A sum of squares for the XY model on a triangle with three tails

Each site has a spin ½ with Pauli matrices X, Y, Z, and a string is a product of these. Enclose the lowest eigenvalue E₀ of
  (a) H = X₁X₂ + 2X₁X₃ − 3X₁X₄ + X₂X₃ + 2X₂X₅ − 3X₃X₆ + 3Y₁Y₂ + 3Y₁Y₃ + 3Y₁Y₄ + 3Y₂Y₃ + 3Y₂Y₅ + 3Y₃Y₆
  (b) H = −2X₁X₂ − 2X₁X₃ − 2X₁X₄ − 2X₂X₃ − 2X₂X₅ − 2X₃X₆ − Y₁Y₂ − Y₁Y₃ − Y₁Y₄ − Y₂Y₃ − Y₂Y₅ − Y₃Y₆

Bounds are rounded outwards (lower ones down, upper ones up). Unless stated otherwise, percentages come from the rounded numbers as printed.

(a) Giving each term its own lowest eigenvalue, E₀ ≥ −30. The aim is to write the energy as a constant plus squares A†A, whose means cannot be negative. H is unchanged by the site permutation (1 3)(4 6). Average the ground state over the group that this generates, and write ≃ between operators that then have equal means. Then H ≃ 2X₁X₂ + 2X₁X₃ − 6X₁X₄ + 2X₂X₅ + 6Y₁Y₂ + 3Y₁Y₃ + 6Y₁Y₄ + 3Y₂Y₅. In A†A, two strings with real coefficients leave a cross term only if they commute, and a relative factor i reverses that. Take
  A₁ = 6 + 2X₁X₃ + X₂X₃ + 6Y₃Y₆
    A₁² = 77 + 24X₁X₃ + 12X₂X₃ + 72Y₃Y₆ + 4X₁X₂ ≃ 77 + 24X₁X₃ + 16X₁X₂ + 72Y₁Y₄
  A₂ = 9 − 6X₁X₄ + 2X₂X₅ + 4Y₁Y₂ + 2Y₂Y₃ − 3iZ₁Y₃X₄
    A₂†A₂ = 150 − 108X₁X₄ + 36X₂X₅ + 72Y₁Y₂ + 36Y₂Y₃ − 24X₁X₂X₄X₅ + 52Y₁Y₃ ≃ 150 − 108X₁X₄ + 36X₂X₅ + 108Y₁Y₂ − 24X₁X₂X₄X₅ + 52Y₁Y₃
  A₃ = X₂X₅ + X₃X₆
    A₃² = 2 + 2X₂X₃X₅X₆ ≃ 2 + 2X₁X₂X₄X₅
  A₄ = 4X₂X₅ + X₁X₅ − 4Z₂Z₅
    A₄² = 33 + 8X₁X₂ + 32Y₂Y₅
Let W = 3A₁² + 2A₂†A₂ + 24A₃² + 3A₄², and compare it with the energy term by term:
operator | coefficient in W | in 36H
X₁X₂ | 3·16 + 3·8 = 72 | 72
X₁X₃ | 3·24 = 72 | 72
X₁X₄ | 2·(−108) = −216 | −216
X₂X₅ | 2·36 = 72 | 72
Y₁Y₂ | 2·108 = 216 | 216
Y₁Y₃ | 2·52 = 104 | 108
Y₁Y₄ | 3·72 = 216 | 216
Y₂Y₅ | 3·32 = 96 | 108
X₁X₂X₄X₅ | 2·(−24) + 24·2 = 0 | 0
1 | 3·77 + 2·150 + 24·2 + 3·33 = 678 | 0
So 36H ≃ W − 678 + 4Y₁Y₃ + 12Y₂Y₅. As ⟨W⟩ ≥ 0 and no string's mean exceeds 1 in size, E₀ ≥ (−678 − 4 − 12)/36 = −347/18 ≥ −19.2778.

For an upper bound, start from the state with X₁X₄ = X₃X₆ = 1, Y₁Y₄ = X₂X₅ = Y₂Y₅ = Y₃Y₆ = −1. With c = cos θ and s = sin θ, U = exp(iθG/2) has U†PU = cP + i·sPG if P anticommutes with G. Apply U in turn for
  G = Z₁Y₂X₄, c₁ = 15/17, s₁ = 8/17
  G = Z₂Y₃X₅, c₂ = 12/13, s₂ = −5/13
  G = X₁Z₃Y₆, c₃ = 24/25, s₃ = 7/25
Only products of the fixed strings have nonzero means in the starting state, so ⟨X₁X₂⟩ = ⟨X₂X₃⟩ = ⟨Y₁Y₃⟩ = 0, ⟨X₁X₃⟩ = −s₃ = −7/25, ⟨X₁X₄⟩ = c₁ = 15/17, ⟨X₂X₅⟩ = −c₁c₂ = −180/221, ⟨X₃X₆⟩ = c₂ = 12/13, ⟨Y₁Y₂⟩ = −s₁c₂c₃ = −2304/5525, ⟨Y₁Y₄⟩ = ⟨Y₃Y₆⟩ = −c₃ = −24/25, ⟨Y₂Y₃⟩ = c₁s₂c₃ = −72/221, ⟨Y₂Y₅⟩ = −1. This gives ⟨H⟩ = 2·(−7/25) − 3·(15/17) + 2·(−180/221) − 3·(12/13) + 3·(−2304/5525) + 3·(−24/25) + 3·(−72/221) + 3·(−1) + 3·(−24/25) ≤ −18.5936.

Hence −19.2778 ≤ E₀ ≤ −18.5936, a gap of 3.7% of the trial energy's depth below the spectrum's mean (at 0). Numerically (uncertified) E₀ ≈ −18.8735, so the lower bound has 59% of the slack. Of the unrounded lower bound's slack in the ground state, in shares rounded to add up, the squares in turn hold 10%, 22%, 31%, 14%, and the leftover terms 23%.

(b) Term by term, E₀ ≥ −18. H is unchanged by the site permutations (1 2 3)(4 5 6) and (1 2)(4 5). Average the ground state over the group that these generate, and write ≃ between operators that then have equal means. Then H ≃ −6X₁X₂ − 6X₁X₄ − 3Y₁Y₂ − 3Y₁Y₄. Take
  A₁ = 6X₁X₂ − iY₁Z₂X₃ − iZ₁Y₂X₃ + 3Z₁Z₂ − 6X₂X₄
    A₁†A₁ = 83 − 36Y₁Y₂ − 72X₁X₄ + 2X₁X₂ − 6X₁X₃ + 12Y₁Y₂X₃X₄ − 6X₂X₃ − 12Z₁Z₂X₃X₄ ≃ 83 − 36Y₁Y₂ − 72X₁X₄ − 10X₁X₂ + 12Y₁Y₂X₃X₄ − 12Z₁Z₂X₃X₄
  A₂ = 5 − 6X₁X₃ + iZ₁Y₂X₄ + 3iZ₁X₃Y₄ + iZ₂Y₃X₅
    A₂†A₂ = 72 − 60X₁X₃ − 12Y₁Y₂X₃X₄ − 36Y₁Y₄ + 12X₁Z₂Z₃X₅ ≃ 72 − 60X₁X₂ − 12Y₁Y₂X₃X₄ − 36Y₁Y₄ + 12Z₁Z₂X₃X₄
Let W = A₁†A₁ + A₂†A₂:
operator | in W | in 12H
X₁X₂ | −10 − 60 = −70 | −72
X₁X₄ | −72 | −72
Y₁Y₂ | −36 | −36
Y₁Y₄ | −36 | −36
Y₁Y₂X₃X₄ | 12 − 12 = 0 | 0
Z₁Z₂X₃X₄ | −12 + 12 = 0 | 0
1 | 83 + 72 = 155 | 0
So 12H ≃ W − 155 − 2X₁X₂. Thus E₀ ≥ (−155 − 2)/12 = −157/12 ≥ −13.0834.

For an upper bound, take these blocks side by side (unnormalized, with Z = 1 on ↑):
  3|↑↑⟩ − 4|↑↓⟩ − 4|↓↑⟩ + 3|↓↓⟩ on sites 1 and 4, with ⟨X₁⟩ = −24/25, ⟨Y₁⟩ = 0, ⟨X₁X₄⟩ = 1, ⟨Y₁Y₄⟩ = 7/25
  3|↑↑⟩ − 4|↑↓⟩ − 4|↓↑⟩ + 3|↓↓⟩ on sites 2 and 5, with ⟨X₂⟩ = −24/25, ⟨Y₂⟩ = 0, ⟨X₂X₅⟩ = 1, ⟨Y₂Y₅⟩ = 7/25
  3|↑↑⟩ − 4|↑↓⟩ − 4|↓↑⟩ + 3|↓↓⟩ on sites 3 and 6, with ⟨X₃⟩ = −24/25, ⟨Y₃⟩ = 0, ⟨X₃X₆⟩ = 1, ⟨Y₃Y₆⟩ = 7/25
A term's mean is the product of its parts' means in the blocks. This gives ⟨H⟩ = −2·(−24/25)·(−24/25) − 2·(−24/25)·(−24/25) − 2 − 2·(−24/25)·(−24/25) − 2 − 2 − 7/25 − 7/25 − 7/25 = −12.3696.

Hence −13.0834 ≤ E₀ ≤ −12.3696, a gap of 5.8% of the trial energy's depth below the spectrum's mean (at 0). Numerically E₀ ≈ −12.7027, so the lower bound has 53% of the slack. The squares hold 22%, 73%, and the leftover terms 5%.